9 repelling beads joined by 12 springs

Classical beads a to i move in a plane. Each of the springs ab, af, ai, bc, bf, cd, ce, de, di, ef, eh, fg has the energy r²/2, and each of the 36 pairs of beads adds −ln r, r being their distance. Springs can cross. Enclose the lowest energy E₀.

Bounds are rounded outwards (lower ones down, upper ones up), the best c down, and energies in other dimensions up. Unless stated otherwise, gaps come from the printed bounds.

For any w > 0, −ln r ≥ m(w) − wr²/2 with m = (1 + ln w)/2, and equality at w = 1/r². Giving each pair a weight w leaves Σ m(w) plus a quadratic form in the positions, with the matrix Ω = L − L(w), where L is the springs' graph Laplacian and L(w) that of the weights. So Ω ⪰ 0 proves E₀ ≥ Σ m(w).

Equal weights. The degrees are 3, 3, 3, 3, 4, 4, 1, 1, 2, and det(λ − L) = λ(λ⁴ − 11λ³ + 41λ² − 59λ + 27)(λ⁴ − 13λ³ + 55λ² − 83λ + 35). Its lowest nonzero root, 0.6848, must cover the eigenvalue 9w of L(w), so w = 0.07608 (rounded down) and E₀ ≥ −28.37.

Paths. There are 12, 17, 7 pairs at graph distances D = 1, 2, 3. Try w = c/D². By Cauchy–Schwarz a pair's r² is at most D times the sum of r² along a shortest path, so it loads each spring there by c/D, shared equally among such paths. The loads, divided by c, are
ef: 1 + 5/2 + 4/3 = 4.8333
eh fg: 1 + 3/2 + 4/3 = 3.8333
af de: 1 + 3/2 + 2/3 = 3.1667
ai bc di: 1 + 3/2 + 1/3 = 2.8333
bf ce: 1 + 2/2 + 1/3 = 2.3333
ab cd: 1 + 2/2 = 2
Loads up to 1 keep Ω ⪰ 0, so c ≈ 0.2069. The unrounded c gives m ≈ −0.2878, −0.9809, −1.3864 and E₀ ≥ −29.84. Testing Ω directly allows c = 0.3294, for −21.47.

Free weights. E is convex in the Gram matrix of the beads, so its minimum in 8 dimensions is easy to find, and its unrounded distances give the best w, here rounded down.
pairs | D | r | w | m | r in 2D
ab cd | 1 | 1.276 | 0.614 | 0.2561 | 1.09
af de | 1 | 1.734 | 0.332 | −0.0513 | 1.93
ai di | 1 | 1.751 | 0.326 | −0.0604 | 1.80
bc | 1 | 1.721 | 0.337 | −0.0438 | 1.65
bf ce | 1 | 1.278 | 0.612 | 0.2545 | 1.07
ef | 1 | 2.465 | 0.164 | −0.4039 | 2.54
eh fg | 1 | 2.036 | 0.241 | −0.2115 | 2.03
ac bd | 2 | 2.450 | 0.166 | −0.3979 | 2.36
ad | 2 | 2.543 | 0.154 | −0.4354 | 2.66
ae df | 2 | 3.045 | 0.107 | −0.6175 | 3.24
ag dh | 2 | 3.366 | 0.0882 | −0.7141 | 3.55
be cf | 2 | 2.424 | 0.17 | −0.3860 | 2.31
bg ch | 2 | 3.109 | 0.103 | −0.6365 | 3.02
bi ci | 2 | 2.490 | 0.161 | −0.4132 | 2.32
eg fh | 2 | 4.247 | 0.0554 | −0.9466 | 4.31
ei fi | 2 | 3.160 | 0.1 | −0.6513 | 3.39
ah dg | 3 | 5.065 | 0.0389 | −1.1234 | 5.27
bh cg | 3 | 4.401 | 0.0516 | −0.9821 | 4.30
gh | 3 | 5.635 | 0.0314 | −1.2305 | 5.69
gi hi | 3 | 4.999 | 0.04 | −1.1094 | 5.26
Ω has the diagonal 1.174, 0.785, 0.785, 1.174, 2.219, 2.219, 0.351, 0.351, 0.746, and exact elimination finds only the positive pivots 1.17, 0.658, 0.200, 0.867, 0.828, 0.04, 0.002, 0.001. So E₀ ≥ −17.70. Weights of 14 digits (<0.01 s) give −17.67, and with the best of 150 descents in 2D,
−17.67 ≤ E₀ ≤ −17.45.

Relative to the spring energy, which the virial theorem fixes at 18, the gap is 61% with equal weights, 69% with paths, 22% with the best c and 1.2% with free weights. The relaxed optimum spans 3 dimensions (numerically), with Σx² = 23.6, 15.5, 1.65 along its principal axes. The trial has Σx² = 24.3, 18.0. Of the gap, from unrounded values, 7.3% is the quadratic form Ω, and the tangents lose 92.7%, led by the rows of bf (28.1%), ab (22.9%) and af (12.6%). The best energies found in 1D (−9.23) and in 3D (−17.66) obey the same bound.